Bounds on the spin states of a dimer of corner-sharing t₂g ions with eight electrons

The cluster has six orbitals and eight electrons, with model parameters in eV:
- ion A: orbitals xz, yz and xy at ε = 0, with yz and xy raised by 0.5; U = 1.5, J = 0.3
- ion B: orbitals xz, yz and xy at ε = −1, with yz and xy raised by 0.5; U = 1.5, J = 0.3
Each atom has Σ εᵢnᵢ + U Σ nᵢ↑nᵢ↓, plus Kanamori's (U − 5J/2)nᵢnⱼ − 2J Sᵢ·Sⱼ + J(c†ᵢ↑c†ᵢ↓cⱼ↓cⱼ↑ + h.c.) for each pair of its orbitals. The hopping −t Σσ (c†ᵢσ cⱼσ + h.c.) has t = 0.5 for A(xz)–B(xz) and A(yz)–B(yz).

E(S) is this finite model's lowest energy with total spin S, measured from 8.2 eV, the rounded minimum without hopping. Which spin is lowest, and how much of the Hilbert space does a proof need?

Bounds are rounded outwards (lower ones down, upper ones up, after a tiny safety margin that can shift even round values). Unless stated otherwise, differences and percentages come from the printed numbers.

Write n(s) for an atom with n electrons and spin s. The atomic multiplets used below are
- A: 2(1) at 1.1; 3(3/2) at 2.8; 3(1/2) at 3.417 and 3.7; 4(1) at 6.1 and 6.6; 4(0) at 6.7; 5(1/2) at 10.5
- B: 3(3/2) at −0.2; 3(1/2) at 0.417; 4(1) at 2.1 and 2.6; 4(0) at 2.7, 3.1 and 3.2; 5(1/2) at 5.5 and 6; 6(0) at 9.5

Sort the states of spin S into classes by the multiplet on each atom. If a state's parts have lengths xₖ, then ⟨H⟩ ≥ Σ fₖxₖ² − 2Σ τₖₗxₖxₗ, where fₖ is class k's atomic energy and τₖₗ, for l < k, is the norm of the hopping between two classes. So this comparison matrix's lowest eigenvalue bounds E(S) from below. H also conserves the parity of the electron count in each of {A(xz), B(xz)}, {A(yz), B(yz)}, A(xy) and B(xy), so each parity sector can have its own matrix, and E(S) is at least the least of their bounds. Numerically a lowest state lies in (even, even, odd, odd) for S = 0, (odd, even, odd, even) for S = 1 and (odd, odd, odd, odd) for S = 2. There the matrix has eight classes for S = 0, 13 classes for S = 1 and four classes for S = 2, of which the table lists the main ones.

class | A B | f | τ to earlier rows, S = 0 | τ to earlier rows, S = 1 | τ to earlier rows, S = 2 | x² at the bound, S = 1 | true weight
1 | 4(1) 4(1) | 0 | – | no such state | no such state | – | –
2 | 3(3/2) 5(1/2) | 0.1 | no such state | – | – | 0.419 | 0.532
3 | 4(1) 4(1) | 6.1 + 2.6 − 8.2 = 0.5 | no such state | 0.289 to 2 | 0.500 to 2 | 0.177 | 0.164
4 | 4(1) 4(1) | 6.6 + 2.1 − 8.2 = 0.5 | no such state | no such state | 0.500 to 2 | – | –
5 | 3(1/2) 5(1/2) | 0.717 | 0.590 to 1 | no such state | no such state | – | –
6 | 3(1/2) 5(1/2) | 1 | no such state | 0.408 to 3 | no such state | 0.098 | 0.038
7 | 4(0) 4(1) | 1.1 | no such state | 0.500 to 6 | no such state | 0.026 | 0.014
8 | 4(1) 4(0) | 6.1 + 3.2 − 8.2 = 1.1 | no such state | 0.408 to 2, 0.289 to 6 | no such state | 0.074 | 0.053
9 | 4(1) 4(0) | 6.6 + 2.7 − 8.2 = 1.1 | no such state | 0.408 to 2, 0.289 to 6 | no such state | 0.051 | 0.057
10 | 3(1/2) 5(1/2) | 1.217 | no such state | 0.482 to 3, 0.341 to 7, 0.341 to 8 | no such state | 0.059 | 0.052
11 | 4(1) 4(0) | 1.5 | no such state | 0.369 to 2, 0.261 to 6, 0.0569 to 10 | no such state | 0.030 | 0.028
12 | 5(1/2) 3(3/2) | 2.1 | no such state | no such state | 0.500 to 3, 0.500 to 4 | – | –
13 | 2(1) 6(0) | 2.4 | no such state | 0.577 to 2, 0.408 to 6, 0.482 to 10 | no such state | 0.041 | 0.042
14 | 5(1/2) 3(1/2) | 2.717 | 0.590 to 1 | no such state | no such state | – | –
the rest | … | … | … | … | … | 0.025 | 0.020

With their entries unrounded, the whole matrices' lowest eigenvalues are at least −0.488, −0.700 and −0.511. Next, keep all states below a cut in f. Alone they give an upper bound. Keeping their coupling to the rest, whose own block is replaced by floors from its comparison matrix, gives a lower bound. For S = 1 the cuts keep 16, 82 and 102 of 105 states. The last row is a verified diagonalization, and the others took 0.5 s in all.

method | E(0) | E(1) | E(2)
classes by charge alone | ≥ −1.261 | ≥ −1.215 | ≥ −0.758
classes by multiplet | ≥ −0.690 | ≥ −0.993 | ≥ −0.511
classes by multiplet and parity | ≥ −0.488 | ≥ −0.700 | ≥ −0.511
cut at 1 eV | [−0.488, −0.332] | [−0.700, −0.303] | [−0.511, −0.434]
cut at 3 eV | [−0.464, −0.460] | [−0.584, −0.529] | [−0.511, −0.510]
cut at 6 eV | [−0.464, −0.463] | [−0.584, −0.583] | [−0.511, −0.510]
all states | [−0.4639, −0.4638] | [−0.5837, −0.5836] | [−0.5106, −0.5105]

For S = 1 the multiplet bound in the sector shown misses the last row's upper end by 0.1164 eV, or 20% of |E(1)|, which measures the gain from hopping. Making the true state's couplings between classes all negative accounts for 48% of the unrounded slack; that part is interference around loops of classes. The ground state is a triplet, and the quintet is 73.0 to 73.2 meV higher. Given its upper bound, the rows down to classes by multiplet and parity already exclude the other spins shown.

With every hopping scaled, the bound by multiplet and parity and a numerical eigenvector give these brackets.

factor | E(0) | E(1) | E(2) | width/|E(1)|
0.25 | [−0.03866, −0.03844] | [−0.02694, −0.02679] | [−0.00001, 0.00001] | 0.56%
0.5 | [−0.1447, −0.1420] | [−0.1116, −0.1089] | [−0.12125, −0.12124] | 2.5%
1.5 | [−1.123, −0.903] | [−1.437, −1.211] | [−0.94548, −0.94547] | 19%
2 | [−2.099, −1.757] | [−2.221, −1.893] | [−1.40233, −1.40232] | 17%